The magnetization curve of a spin-½ Heisenberg strip with three sites, two triangles and one pentagon per cell

Each cell n ∈ ℤ has spins aₙ, bₙ and cₙ of length ½ (ħ = 1), and

H = H₀ − h Sᶻ_total, with H₀ = Σₙ [aₙ·bₙ + aₙ·cₙ + cₙ·bₙ₊₁ + 0.5 bₙ·aₙ₊₁ + bₙ·cₙ₊₁ + cₙ·aₙ₊₂].

Bound M, the ground state's Sᶻ per cell, for h ≥ 0.

Bounds on energies, M and h are rounded outwards (lower ones down, upper ones up). Widths come from the printed bounds.

Let e(h) be the ground-state energy per cell. At h = 2.4, the translates of

K = a₂·b₂ + a₂·c₂ + c₁·b₂ + 0.25 b₁·a₂ + 0.25 b₂·a₃ + b₁·c₂ + c₁·a₃ − 1.5 aᶻ₂ − 0.9 aᶻ₃ − bᶻ₁ − 1.4 bᶻ₂ − 1.2 cᶻ₁ − 1.2 cᶻ₂

add up to H. The lowest sectors of K begin at −2.446 for total Sᶻ = 0 (20 states), −3.044 for 1 (15), −2.797 for 2 (6) and −2.225 for 3 (1). So e(2.4) ≥ −3.044.

Below, L ≤ e comes in the same way from clusters of up to ten spins, with the best added operator that cancels between translates. These are separate certificates, which are not printed, and L(2.4) = −2.714 improves on the bound from K. A matrix-product state with ⟨H₀⟩ ≤ ε and magnetization m (both rounded safely) gives e ≤ U = ε − hm, rounded up. Reversing all spins shows that M ≥ 0 for h > 0. A ground state at h is a trial state at h′, so (h′ − h)M ≤ U(h) − L(h′), and the best h′ on each side gives the last column. A cluster certificate proves M = 1.5 for h > 3.415.

h | ε | m | U | L | proved M
0 | −1.6672 | 0 | −1.6672 | −1.763 | within ±0.20
0.3 | −1.6569 | 0.0626 | −1.6756 | −1.766 | 0 to 0.29
0.6 | −1.6104 | 0.1642 | −1.7089 | −1.784 | 0 to 0.41
0.9 | −1.5202 | 0.2841 | −1.7758 | −1.845 | 0.01 to 0.54
1.2 | −1.388 | 0.41 | −1.88 | −1.952 | 0.16 to 0.64
1.5 | −1.253 | 0.5111 | −2.0196 | −2.096 | 0.29 to 0.75
1.8 | −1.0887 | 0.6103 | −2.1872 | −2.263 | 0.39 to 0.88
2.1 | −0.8638 | 0.7255 | −2.3873 | −2.466 | 0.48 to 0.98
2.4 | −0.586 | 0.8489 | −2.6233 | −2.714 | 0.60 to 1.07
2.7 | −0.2487 | 0.981 | −2.8974 | −2.984 | 0.71 to 1.19
3 | 0.1986 | 1.1376 | −3.2142 | −3.263 | 0.83 to 1.33
3.3 | 0.8671 | 1.3493 | −3.5855 | −3.611 | 1.07 to 1.47
3.6 | 1.375 | 1.5 | −4.025 | −4.025 | 1.5

The trial magnetization rises at every step of this grid until it saturates.

At h = 1.8, the rows 1.2 and 2.4 give (−1.952 + 2.1872)/0.6 ≤ M ≤ (−2.1872 + 2.714)/0.6. That interval depends on the cluster (a run of sites in the order a₁, b₁, c₁, a₂, …) as follows. The row b₁…a₃ beats the −3.044 of K on the same cluster, because K has only simple weights and no other added operator.

best of up to three clusters of each length, by the sum of both L | L(1.2) | L(2.4) | M(1.8) | width, as a part of saturation | time
b₁…a₃ | −2.424 | −3.024 | 0 to 1.40 | 93% | 0.1 s
c₁…c₃ | −2.112 | −2.776 | 0.12 to 0.99 | 58% | 0.2 s
b₁…c₃ | −2.074 | −2.766 | 0.18 to 0.97 | 53% | 0.5 s
b₁…a₄ | −1.99 | −2.762 | 0.32 to 0.96 | 43% | 2 s
first table (up to 10 spins) | −1.952 | −2.714 | 0.39 to 0.88 | 33% | 9 s

The rounded table can't prove an exactly flat plateau, but it limits how wide one can be. A state of magnetization M has ⟨H₀⟩ ≥ L + hM for every row of the first table. To be a ground state it must lie at or below every trial energy, which is possible only between the fields listed here for chosen values of M.

M | ⟨H₀⟩ ≥ | lowest h | highest h
0 | −1.763 | 0 | (−1.5202 + 1.763)/0.2841 ≤ 0.86
1/2 | −1.346 | (−1.346 + 1.5202)/(0.5 − 0.2841) ≥ 0.80 | (−0.8638 + 1.346)/(0.7255 − 0.5) ≤ 2.14
1 | −0.263 | (−0.263 + 0.8638)/(1 − 0.7255) ≥ 2.18 | (0.8671 + 0.263)/(1.3493 − 1) ≤ 3.24